Using the spin of an open shell in a 2-RDM bound: H₆⁻ on a cubic lattice with spacing 1.45 Å

H₆⁻, on the sites (0,0,1), (0,1,0), (0,1,1), (1,0,1), (1,1,0), (1,1,1) of a cubic lattice with spacing 1.45 Å. We keep all 7 electrons, in 6 delocalized ROHF/6-31G orbitals of the doublet, named by their main parts. Filled in the mean field: 1 = s(H1) + s(H2) + s(H3) + s(H4) + s(H5) + s(H6), 2 = s(H1) − s(H2) + s(H4) − s(H5), 3 = s(H1) + s(H2) + s(H3) − s(H4) − s(H5) − s(H6). Half filled: 4 = s(H1) + s(H2) − s(H3) + s(H4) + s(H5) − s(H6). Empty: 5 = s(H1) − s(H2) − s(H4) + s(H5), 6 = s(H1) + s(H2) − s(H3) − s(H4) − s(H5) + s(H6).

H = Σ h_pq E_pq + ½ Σ (pq|rs)(E_pq E_rs − δ_qr E_ps), where E_pq = a_p†a_q + b_p†b_q, and a and b annihilate up and down electrons. Our bounds are for this finite model, defined by these rounded integrals, with h_pq = h_qp, (pq|rs) = (qp|rs) = (rs|pq) and all others zero. All energies are in millihartree.
h11 = −2207, h22 = −1908, h33 = −1909, h44 = −1832, h55 = −1688, h66 = −1618, h14 = 110, h36 = 55
(11|11) = 366, (11|22) = 338, (11|33) = 343, (11|44) = 340, (11|55) = 349, (11|66) = 365, (22|22) = 352, (22|33) = 307, (22|44) = 294, (22|55) = 365, (22|66) = 321, (33|33) = 341, (33|44) = 330, (33|55) = 324, (33|66) = 359, (44|44) = 360, (44|55) = 298, (44|66) = 370, (55|55) = 399, (55|66) = 339, (66|66) = 406
(12|12) = 94, (13|13) = 85, (14|14) = 68, (15|15) = 54, (16|16) = 47, (23|23) = 36, (24|24) = 42, (25|25) = 101, (26|26) = 38, (34|34) = 43, (35|35) = 73, (36|36) = 76, (45|45) = 24, (46|46) = 96, (56|56) = 83
(11|14) = −17, (11|36) = −13, (22|14) = 30, (22|36) = 35, (33|14) = −31, (33|36) = −29, (44|14) = −56, (44|36) = −55, (55|14) = 35, (55|36) = 46, (66|14) = −48, (66|36) = −50
(12|24) = 57, (12|35) = 79, (12|56) = 81, (13|16) = −1, (13|25) = 74, (13|34) = −21, (13|46) = 81, (14|36) = 68, (15|23) = 44, (15|26) = 43, (15|45) = 34, (16|25) = 38, (16|34) = 41, (16|46) = −21, (23|26) = 34, (23|45) = 26, (24|35) = 48, (24|56) = 55, (25|34) = 14, (25|46) = 60, (26|45) = 30, (34|46) = −38, (35|56) = 75

How cheaply can we narrow the window on the energy E of the lowest doublet, and how much comes from its spin alone? The variational 2-RDM (two-electron reduced density matrix) lower bound, or bootstrap, is a semidefinite program. Its unknowns are the one- and two-body moments (expectation values), and it minimizes ⟨H⟩ under conditions that the true state meets. The moments that it finds, the minimizer, need not be those of any state. They can be taken real, and averaged over spin rotations and the changes of orbitals' signs that leave H unchanged. For an open shell, averaging over rotations makes the program smaller but the bound weaker. We start with the sum rules ⟨N⟩ = 7, ⟨E_pq N⟩ = 7⟨E_pq⟩ and ⟨S²⟩ = ¾, and with ⟨O†O⟩ ≥ 0 for every O that removes two electrons (the P condition), adds two (Q) or moves one (G). Our plan from the start is to take the state with Sz = S in place of the average over rotations. In the first step we compare that with some cheap conditions, and then we set a target for the gap. At each later step we try further conditions, going on to larger ones, up to a limit, if none gains much. We shortlist them by their results, and from that list keep the cheapest that meets the target, or else the cheapest that gains at least two thirds as much as the best.

For orbital 1, say, α1 = a1†a1, β1 = b1†b1, α1′ = 1 − α1, n1 = E11, m1 = 2 − n1, S1 is its spin, and z1, s1 and d1 project on zero, single and double occupation. A configuration lists the number of electrons in each orbital. The upper bound comes from a trial state, here the lowest doublet eigenvector, at −7600.36. Its main configurations, with their weights rounded down, are 222100 88.8%, 211210 2.6%, 202120 2.2%, 121201 1.3%, 112111 1.0%, 212011 0.82%. Numbers are computed in floating point unless they are called proved. Proved bounds are rounded outwards. Unproved energies and gains can be off by 1 in their last digit, as we round them so that they add up. Working uses the printed numbers, an expectation value given without working uses the unrounded moments, and a 0 may be a small number rounded.

Step 1. P, Q and G give −7632.03, which leaves a gap of 31.67. We show a few of the moments, rounded, in units of 10⁻³. We mostly pick ones that differ a lot from the trial state's, or that a test below depends on.
moment | meaning | trial state | minimizer
d6 | orbital 6 doubly occupied | 11 | 39
m2m3 | holes in orbital 2 times holes in orbital 3 | 31 | 110
m3n6 | holes in orbital 3 times electrons in orbital 6 | 48 | 157
n5n6 | electrons in orbital 5 times electrons in orbital 6 | 26 | 130
S2·S6 | spin correlation of orbital 2 and orbital 6 | 0 | 12
S4·S5 | spin correlation of orbital 4 and orbital 5 | −1 | 19
E52E64 | electrons from orbital 2 to orbital 5 and from orbital 4 to orbital 6 | −103 | −161
Against the trial state, the minimizer changes the terms of H that move no electrons by +26.2. Among the others, it saves most on moving two electrons from orbitals 2 and 4 to orbitals 5 and 6 (−10.2), then a pair from orbital 3 to orbital 5 (−9.3), then a pair from orbital 3 to orbital 6 (−8.8).

To find the numbered tests, we scan thousands of simple inequalities and equations at the minimizer, and pick a few that it breaks, favouring short ones with a large estimated gain.

(1) W = S4·S6 − 2 S2·S6 vanishes unless orbital 6 has an unpaired electron. If only orbital 4 has one too, W ≥ −¾, and if only 2 has, W ≥ −½. If both have, W is −¼ in the quartet and ¼ ± ½√7 in the doublets. So, rounding down, W ≥ −(9/8) s6.
⟨(9/8) s6 + S4·S6 − 2 S2·S6⟩ = (9/8)(12) + (−20) − 2(12) = −30.5, which is impossible. The trial state gives 42.

(2) An orbital that is empty or doubly occupied acts as a spin ½ (Anderson's pseudospin), which adding a pair flips. W = ¼[(n2 − 1)(n3 − 1) + (E23² + E32²)] is a product of the pseudospins of orbitals 2 and 3. It is ¼ or −¾ if neither is singly occupied, and otherwise 0. So W ≤ ¼(1 − s2).
⟨¼(1 − s2) − W⟩ = ⟨¼ m3 + ½ z2 − ¼ m2m3 − ½ E32²⟩ = ¼(116) + ½(31) − ¼(110) − ½(57) = −11.5, which is impossible. The trial state gives 8.5.

(3) The spin of orbital 4 can couple to orbital 5 only while that holds one electron, and S4·S5 is −¾ in a singlet and ¼ in a triplet. So S4·S5 ≤ ¼ s5.
⟨¼ s5 − S4·S5⟩ = ¼(16) − 19 = −15, which is impossible. The trial state gives 12.3. Mixing in 15/27.3 ≈ 55% of the trial state would repair it, so alone it can close at most that much of the gap.

Erdahl's T1 condition is ⟨O†O + OO†⟩ ≥ 0 for any sum O of products of three annihilators. The three-body terms cancel. T2 is like T1, but for products of a creator followed by two annihilators. Three sets in braces give the orbitals for each of O's three factors. Doublet or quartet limits O to that spin. We can ask that a few orbitals have a positive reduced density matrix, with only the electron numbers and spins that the other orbitals can complete. Its higher moments are new unknowns, shared with any other condition on those orbitals.
A condition's cost is its number of Lagrange multipliers: one for an equation or inequality, and r(r + 1)/2 for each spin block with r rows, which makes 2034 for P, Q and G. Its least eigenvalue is that of its matrix at the current minimizer, in the moments' units, with a row for each distinct product of operators. Its gain is the rise in the bound when we add it and solve again. A density matrix has a row for each allowed state. Higher moments are chosen to make the least eigenvalue as large as possible, even where kept conditions share them.
Instead of averaging over rotations, we can take the member |ψ⟩ of the multiplet with Sz = S. Its up and down moments are then separate unknowns, the sum rules say that N↑ − 4, N↓ − 3 and S₊ = Σ a_p†b_p annihilate it, and each block has one change in Sz instead of one spin.
To search for good orbitals for a type of condition, we estimate the gains of many choices, solve with up to three of the most promising, and list the best. Other candidates may just take the orbitals of a numbered test. In all we solve with 15 conditions, and list 9.
condition | cost | least eigenvalue | gain
(3) alone | 1 | – | 0.54
(3) for every choice of orbitals | 30 | – | 0.87
(2) for every choice of orbitals | 30 | – | 0.35
density matrix of {2,4,6} | 104 | −1.1 | 1.04
quartet T1 | 210 | −8.8 | 1.42
quartet T2 on {2,6}†{1,4,5,6}{2,4,5,6} | 210 | −14 | 1.45
T2 on {3,5,6}†{5,6}{1,2,4} | 837 | −22 | 5.06
T1 on {5,6}{2,3,4}{1,2,3,4,6} | 900 | −24 | 7.42
P, Q and G for Sz = S | 5772 | – | 15.09
Taking Sz = S gains most in this table, but we put a low cap on the others' cost. Adding all of T1 instead would gain 19.53 at a cost of 2695. As planned, we take Sz = S from now on, and the gap falls to 16.58. We set a target of 1.5.

Step 2.
moment | meaning | trial state | minimizer
d5 | orbital 5 doubly occupied | 35 | 50
n5n6 | electrons in orbital 5 times electrons in orbital 6 | 26 | 106
α3 − β3 | spin density of orbital 3 | −9 | 16
α4 − β4 | spin density of orbital 4 | 937 | 886
E63 | an electron from orbital 3 to orbital 6 | 5 | 17

Spin-resolved P, Q and G count only the part of O|ψ⟩ whose spin equals its Sz = M ≥ 0. With O′ = [S₊, O] and O″ = [S₊, O′], its squared norm is ⟨O†O⟩ − ⟨O′†O′⟩/(2M + 2) + ⟨O″†O″⟩/(2(2M + 2)(2M + 3)).
(4) O = b1†a6† + a3†b4† leads to M = ½, and has O′ = a3†a4† + a1†a6† and O″ = 0.
⟨O†O⟩ = ⟨β1′ + α3′ − β1′α6 − α3′β4 − 2 a6†b1†b4a3⟩ = 32 + 45 − 26 − 36 − 2(6) = 3
⟨O′†O′⟩ = ⟨α1′ + α3′ − α1′α6 − α3′α4 + 2 a1†a6†a4a3⟩ = 15 + 45 − 9 − 22 + 2(0) = 29
So the part with that spin has a squared norm proportional to 3⟨O†O⟩ − ⟨O′†O′⟩ = 3(3) − 29 = −20, which is impossible. The trial state gives 42. So alone it can close at most 20/62 ≈ 32% of the gap.

(5) X = β1′ + β3′ + α5 − α3′ − β5 takes integer values, so X(X − 1) ≥ 0.
⟨½X(X − 1)⟩ = ⟨α3′ + β5 − β1′α3′ + β1′β3′ + β1′α5 − β1′β5 − α3′β3′ − α3′α5 + β3′α5 + α3′β5 − β3′β5 − α5β5⟩ = 45 + 56 − 22 + 11 + 21 − 21 − 27 − 43 + 28 + 20 − 41 − 50 = −23, which is impossible. The trial state gives 17.6. So alone it can close at most 23/40.6 ≈ 57% of the gap.

(6) In a doublet, the spins of orbitals 3 and 5 are correlated equally along every axis, since 3 S3z S5z − S3·S5 has spin 2, which can't couple ½ to ½.
⟨3 S3z S5z − S3·S5⟩ = ⟨−½ α3′α5 + ½ β3′α5 + ½ α3′β5 + a3†b5†b3a5 − ½ β3′β5⟩ = −½(43) + ½(28) + ½(20) + 2 − ½(41) = −16, which is impossible.

Braces limit O to some orbitals. The quadrupole sum rules say that all two-body operators of spin 2 have zero expectation in a doublet.
We solve with 26 conditions, and list 12. From a long list like this one we also drop some at random, but never the best of all.
condition | cost | least eigenvalue | gain
(4) alone | 1 | – | 0.16
(5) alone | 1 | – | 0.34
density matrix of {3,5} | 26 | – | 0.11
(5) for every choice of orbitals | 60 | – | 0.34
T2 on {3,5} | 116 | −6.5 | 0.04
quadrupole sum rules | 120 | – | 2.24
spin-resolved Q | 786 | −12 | 0.84
spin-resolved P | 786 | −3.1 | 0.11
density matrices of {1,2,4}, {2,5,6}, {3,4,6} and {3,5,6} | 872 | – | 2.25
T2 on {3,5,6} | 1422 | −15 | 0.63
T1 on {2,3,4,5,6} | 2660 | −22 | 4.42
spin-resolved G | 3294 | −16 | 2.10
We keep T1 on {2,3,4,5,6}, and the gap falls to 12.16.

Step 3.
moment | meaning | trial state | minimizer
s4 | orbital 4 singly occupied | 945 | 918
n5n6 | electrons in orbital 5 times electrons in orbital 6 | 26 | 74
α4 − β4 | spin density of orbital 4 | 937 | 893
α5 − β5 | spin density of orbital 5 | 16 | 36
E41E63 | electrons from orbital 1 to orbital 4 and from orbital 3 to orbital 6 | −125 | −149

(7) In a doublet, the spins of orbitals 2 and 4 are correlated equally along every axis, since 3 S2z S4z − S2·S4 has spin 2, which can't couple ½ to ½.
⟨3 S2z S4z − S2·S4⟩ = ⟨−½ α2′α4 + ½ β2′α4 + ½ α2′β4 + a2†b4†b2a4 − ½ β2′β4⟩ = −½(40) + ½(56) + ½(14) + 1 − ½(50) = −9, which is impossible.

T2′ extends T2 by letting each of its two squares add its own single annihilators, on any of the same orbitals, to O. The Brillouin conditions are ⟨[H, E_pq]⟩ = 0, which holds in any eigenstate.
We solve with 14 conditions, and list 11.
condition | cost | least eigenvalue | gain
Brillouin conditions | 15 | – | 0.00
quadrupole sum rules | 120 | – | 1.24
T2′ on {1,2} | 216 | 3.6 | 0.00
density matrix of {1,2,4} | 218 | – | 0.26
spin-resolved Q | 786 | −4.3 | 0.31
spin-resolved P | 786 | −2.3 | 0.10
density matrices of {1,2,4}, {2,5,6}, {3,4,6} and {3,5,6} | 872 | – | 0.70
T1 on {3,5}{1,2,4}{3,5,6} | 1212 | −9.3 | 2.44
spin-resolved G | 3294 | −3.9 | 1.10
all of T1 | 8610 | −15 | 8.53
T2 on {2,5,6}†{1,5,6}{1,2,4,5,6} | 8946 | −13 | 1.06
We keep all of T1, and the gap falls to 3.63.

Step 4. The unit is now 10⁻⁴.
moment | meaning | trial state | minimizer
n5 | electrons in orbital 5 | 1180 | 1326
s4 | orbital 4 singly occupied | 9448 | 9258
α4 − β4 | spin density of orbital 4 | 9365 | 9136
α5 − β5 | spin density of orbital 5 | 155 | 268
E52E64 | electrons from orbital 2 to orbital 5 and from orbital 4 to orbital 6 | −1027 | −1237
Against the trial state, the minimizer changes the terms of H that move no electrons by +8.3. Among the others, it saves most on moving two electrons from orbitals 2 and 4 to orbitals 5 and 6 (−1.8), then two electrons from orbitals 1 and 3 to orbitals 4 and 6 (−1.4), then a pair from orbital 3 to orbital 6 (−1.1).

(8) In a doublet, the spins of orbitals 3 and 6 are correlated equally along every axis, since S3·S6 − 3 S3z S6z has spin 2, which can't couple ½ to ½.
⟨S3·S6 − 3 S3z S6z⟩ = ⟨½ α3′α6 − ½ β3′α6 − ½ α3′β6 − a3†b6†b3a6 + ½ β3′β6⟩ = ½(181) − ½(182) − ½(76) − 35 + ½(113) = −17, which is impossible.

We solve with 11 conditions, and list 10.
condition | cost | least eigenvalue | gain
quadrupole sum rules | 120 | – | 0.43
density matrix of {1,2,3} | 218 | – | 0.00
spin-resolved P | 786 | −0.12 | 0.00
spin-resolved Q | 786 | −14 | 0.10
density matrices of {1,2,3}, {1,2,4}, {1,2,5} and {1,2,6} | 872 | – | 0.00
T1 on {3,5}{1,2,4}{3,5,6} | 1212 | 0.58 | 0.00
spin-resolved G | 3294 | −9.1 | 0.14
T2 on {1,3,4,6} | 8432 | −8.6 | 0.01
T2 on {1,2,3,5,6}†{1,5,6}{1,2,3,6} | 23240 | −12 | 0.02
T2 on {1,2,3,4,5,6}†{1,2,3,5,6}{1,2,3,5,6} | 47970 | −22 | 0.40
The last addition has cut the gain of T1 on {3,5}{1,2,4}{3,5,6} from 2.44 to 0.00. We keep the quadrupole sum rules, and the gap falls to 3.20.

In one more step we solve with 6 conditions, but the one that we would keep narrows the gap by only 6%. We stop without it.

The bound falls short of the target. All three spin-resolved conditions and the quadrupole sum rules, in place of our additions, would leave 11.91. Leaving out each addition in turn would lose 0.00, 7.72 and 0.43. For comparison, P, Q and G for Sz = S would leave 3.63 with all of T1 at a cost of 8610, or 0.46 with all of T2′ at a cost of 109632.

For the conditions that we kept, the Lagrange multipliers write H as a constant plus terms with nonnegative expectation values (a sum-of-squares certificate, too long to print). Rounding them and the trial state, checking in exact arithmetic and rounding the result outwards proves −7603.56 ≤ E ≤ −7600.35.
Evaluating the certificate in the trial state shows where the remaining gap is, rounded so as to add up: 0.07 in P, 0.46 in Q, 1.03 in G and 1.64 in all of T1. The other conditions have under 0.01 each.